Quenched free energy of a disordered hard-core gas on a ladder

No two neighbouring sites of an infinite two-leg ladder may both be occupied. A step adds a rung, with weight u for a particle on the first leg, v for one on the second, or w if it is empty. Steps are independently of type A with (u, v, w) = (4, 1, 1), B with (u, v, w) = (1, 1, 4) or C with (u, v, w) = (1, 4, 1), with probabilities 1/2, 1/4 and 1/4. Bound γ = lim ⟨ln Z⟩/N = −βf per step.

Bounds are rounded outwards (lower ones down, upper ones up), and the gaps between them come from the printed numbers.

The state is the last rung, 00, 10 or 01. From the old state (row) to the new (column), the transfer matrices are A = [1 4 1; 1 0 1; 1 4 0], B = [4 1 1; 4 0 1; 4 1 0] and C = [1 1 4; 1 0 4; 1 1 0].

By Jensen, averaging Z itself bounds γ from above: (1/2)A + (1/4)B + (1/4)C = [7 10 7; 7 0 7; 7 10 0]/4 has the characteristic polynomial 32λ³ − 56λ² − 378λ − 245 and top eigenvalue 4.6467, so γ ≤ 1.5362. Multiplying each type's matrix by some c > 0 only adds ⟨ln c⟩ to γ, but can improve this annealed bound (Morita). Annealing shifts the types' frequencies to 0.431, 0.332 and 0.237, and c = (8, 5, 7) counters that. It gives [43 76 49; 43 0 49; 43 76 0]/4, with eigenvalue 31.3993, and subtracting (1/2) ln 8 + (1/4) ln 5 + (1/4) ln 7 leaves γ ≤ 1.5183. Such weights on runs of 2 and 3 steps give 1.5128 and 1.51188. From below, ln Z is convex in the entries' logarithms, so each entry may be replaced by its geometric mean: [1.4142 2 1.4142; 1.4142 0 1.4142; 1.4142 2 0] has eigenvalue 3.7444, and γ ≥ 1.3202.

End the product of matrices with the column e = (4, 2, 3), which doesn't change γ. A step M after the k steps W multiplies Z by a weighted mean of the ratios of WMe's components to We's, whatever came earlier. So the mean logarithms of the least and greatest ratio bound γ.
k = 0: Ae = (15, 7, 12): 7/2 to 4; Be = (21, 19, 18): 21/4 to 19/2; Ce = (18, 16, 6): 2 to 8. So (1/2) ln(7/2) + (1/4) ln(21/4) + (1/4) ln 2 ≤ γ ≤ (1/2) ln 4 + (1/4) ln(19/2) + (1/4) ln 8, or 1.214 ≤ γ ≤ 1.776.
k = 1: AAe = (55, 27, 43): 43/12 to 27/7; ABe = (115, 39, 97): 39/7 to 97/12; ACe = (88, 24, 82): 24/7 to 41/6; BAe = (79, 72, 67): 67/18 to 72/19; BBe = (121, 102, 103): 102/19 to 121/21; BCe = (94, 78, 88): 78/19 to 44/9; CAe = (70, 63, 22): 11/3 to 63/16; CBe = (112, 93, 40): 93/16 to 20/3; CCe = (58, 42, 34): 21/8 to 17/3. So 1.378 ≤ γ ≤ 1.613.
k = 2: AAAe = (206, 98, 163): 98/27 to 163/43; AABe = (368, 212, 271): 271/43 to 212/27; AACe = (266, 170, 184): 184/43 to 170/27; ABAe = (434, 146, 367): 146/39 to 367/97; ABBe = (632, 224, 529): 529/97 to 224/39; ABCe = (494, 182, 406): 406/97 to 14/3; ACAe = (344, 92, 322): 23/6 to 161/41; ACBe = (524, 152, 484): 242/41 to 19/3; ACCe = (260, 92, 226): 113/41 to 23/6; BAAe = (290, 263, 247): 263/72 to 247/67; BABe = (596, 557, 499): 499/67 to 557/72; BACe = (458, 434, 376): 376/67 to 217/36; BBAe = (455, 383, 388): 383/102 to 388/103; BBBe = (689, 587, 586): 586/103 to 587/102; BBCe = (542, 464, 454): 454/103 to 232/51; BCAe = (365, 302, 343): 151/39 to 343/88; BCBe = (581, 488, 541): 541/88 to 244/39; BCCe = (308, 266, 274): 137/44 to 133/39; CAAe = (254, 227, 82): 227/63 to 41/11; CABe = (542, 503, 154): 7 to 503/63; CACe = (440, 416, 112): 56/11 to 416/63; CBAe = (419, 347, 151): 347/93 to 151/40; CBBe = (635, 533, 223): 223/40 to 533/93; CBCe = (524, 446, 172): 43/10 to 446/93; CCAe = (221, 158, 133): 79/21 to 133/34; CCBe = (365, 272, 205): 205/34 to 136/21; CCCe = (236, 194, 100): 50/17 to 97/21. So 1.465 ≤ γ ≤ 1.562.

Gaps are relative to the plain annealed bound's excess over the last row's midpoint, 0.0246.
k | sequences | γ ≥ | γ ≤ | gap | time
2 | 27 | 1.465 | 1.562 | 394% | <0.01 s
3 | 81 | 1.490 | 1.531 | 167% | <0.01 s
4 | 243 | 1.503 | 1.521 | 73% | <0.01 s
5 | 729 | 1.5080 | 1.5150 | 28% | <0.01 s
6 | 2,187 | 1.5102 | 1.5132 | 12% | <0.01 s
7 | 6,561 | 1.5110 | 1.5122 | 4.9% | 0.03 s
8 | 19,683 | 1.51139 | 1.51189 | 2.0% | 0.09 s
10 | 177,147 | 1.511592 | 1.511677 | 0.35% | 0.8 s

The periodic chain ABCA = [164 540 60; 60 204 20; 135 440 51] grows at 1.5052 per step, below γ. Long pure stretches, with eigenvalues 3.7136, (5 + √41)/2 and 3.7136, give 1.4192, below γ.